One electron on the bare nuclei of C₄H₄S (SMILES C#C/C=C\S)

The 9 nuclei of C₄H₄S are fixed by this idealized Z-matrix, in bohr and degrees:
C1
C2 C1 2.25
C3 C2 2.7 C1 180
C4 C3 2.55 C2 125
S5 C4 3.25 C3 126 C2 0
H6 C1 2 C2 180
H7 C3 2.05 C2 116 C4 180
H8 C4 2.05 C3 118 C2 180
H9 S5 2.55 C4 100 C3 0
One nonrelativistic electron in ℝ³ has H = −½Δ − Σ Zᵢ/rᵢ in atomic units. We enclose the deepest levels of this ion, C₄H₄S⁴³⁺.

Bounds are rounded outwards (lower ones down, upper ones up). Percentages come from the printed numbers.

Near a nucleus Z, the other 8 attract by Φ + U₁ + U₂ + …, where the multipole Uₗ has the angular mean square (Mₗrˡ)²/(2l+1), so M₁ is the field. Its 1s level should be near e = −Z²/2 − Φ. Distances are shown rounded, but all sums use them unrounded.
S5: Φ = 6/7.44 + 6/6.02 + 6/5.18 + 6/3.25 + 1/8.99 + 1/7.02 + 1/4.54 + 1/2.55 ≈ 5.674, so e ≈ −133.674. The fields, 0.57 from C4, 0.22 from C3, 0.17 from C2, 0.15 from H9 and 4 more, combine to M₁ = 1.07; M₂ = 0.211 and M₃ = 0.067.

Cutting space into disjoint balls and their exterior, with Neumann conditions, lowers every level. For a nucleus alone in a ball of radius d, the slopes of hydrogen's regular s and p solutions at Zd give floors, in units of Z²: S (d = 1) has its first two levels above −0.501×256 and −0.126×256; C (d = 0.7) has no level under −0.522×36; H (d = 0.6) has no level under −2.557. In S5's ball the others attract by at most Σ Z/(distance − 1) ≈ 6/6.44 + 6/5.02 + 6/4.18 + 6/2.25 + 1/7.99 + 1/6.02 + 1/3.54 + 1/1.55, which rounds up to 7.5. The exterior's potential is harmonic, so it is lowest on some ball's surface. For each ball, here are that attraction, the floors under its first two levels, and the floor under the potential on its surface.
ball | others | first | second | surface
C1 | 10.0 | −28.8 | – | −18.6
C2 | 12.4 | −31.2 | – | −21.0
C3 | 12.7 | −31.5 | – | −21.3
C4 | 13.5 | −32.3 | – | −22.1
S5 | 7.5 | −135.8 | −39.8 | −23.5
H9 (the worst H) | 14.2 | −16.8 | – | −15.9
So at most one level lies under ρ = −39.8, set by S5's second level, and the ground energy is at least −135.8, against −968 for the united atom. The balls tried give no ρ a full hartree above the 1s levels of C, so those aren't enclosed.

With that count, Temple's lower bound lies about σ²/(−39.8 − e) under the energy of a trial function with variance σ². A plain 1s has σ² ≈ M₁²/Z² + 9M₂²/2Z⁴ + 45M₃²/Z⁶. The factor 1 + Σ Uₗ(1/(lZ²) + r/((l+1)Z)), over l ≤ L, cancels those multipoles and gains about 9M₁²/4Z⁴ + 15M₂²/2Z⁶ + 525M₃²/8Z⁸.
S5: σ² ≈ 1.07²/256 + 0.211²/14564 + 0.067²/372827 ≈ 0.0045, and with every remainder bounded it is at most 0.0045, costing 0.0045/93.9 = 4.8×10⁻⁵. Polarizing gains 3.9×10⁻⁵ + 2.0×10⁻⁸ + 6.9×10⁻¹¹, and leaves σ² ≤ 3.3×10⁻⁶, 2.5×10⁻⁸, 1.2×10⁻⁸ for L = 1, 2, 3.

Temple's and Ritz's bounds take 90 ms of interval arithmetic. The table has the level's enclosure without polarization, its widths before rounding as L grows, and the best enclosure.
level | near | L=0 | widths at L=1, 2, 3 | best | width/Φ
1 | S5 | [−133.674041, −133.673992] | 4×10⁻⁸, 3×10⁻¹⁰, 1×10⁻¹⁰ | [−133.674031999, −133.674031998] | 2×10⁻⁸%

To more digits S5's e is in [−133.6739926, −133.6739925], so level 1 lies between 3.93×10⁻⁵ and 3.95×10⁻⁵ below it. The balls' −135.8 was 1.6% too low.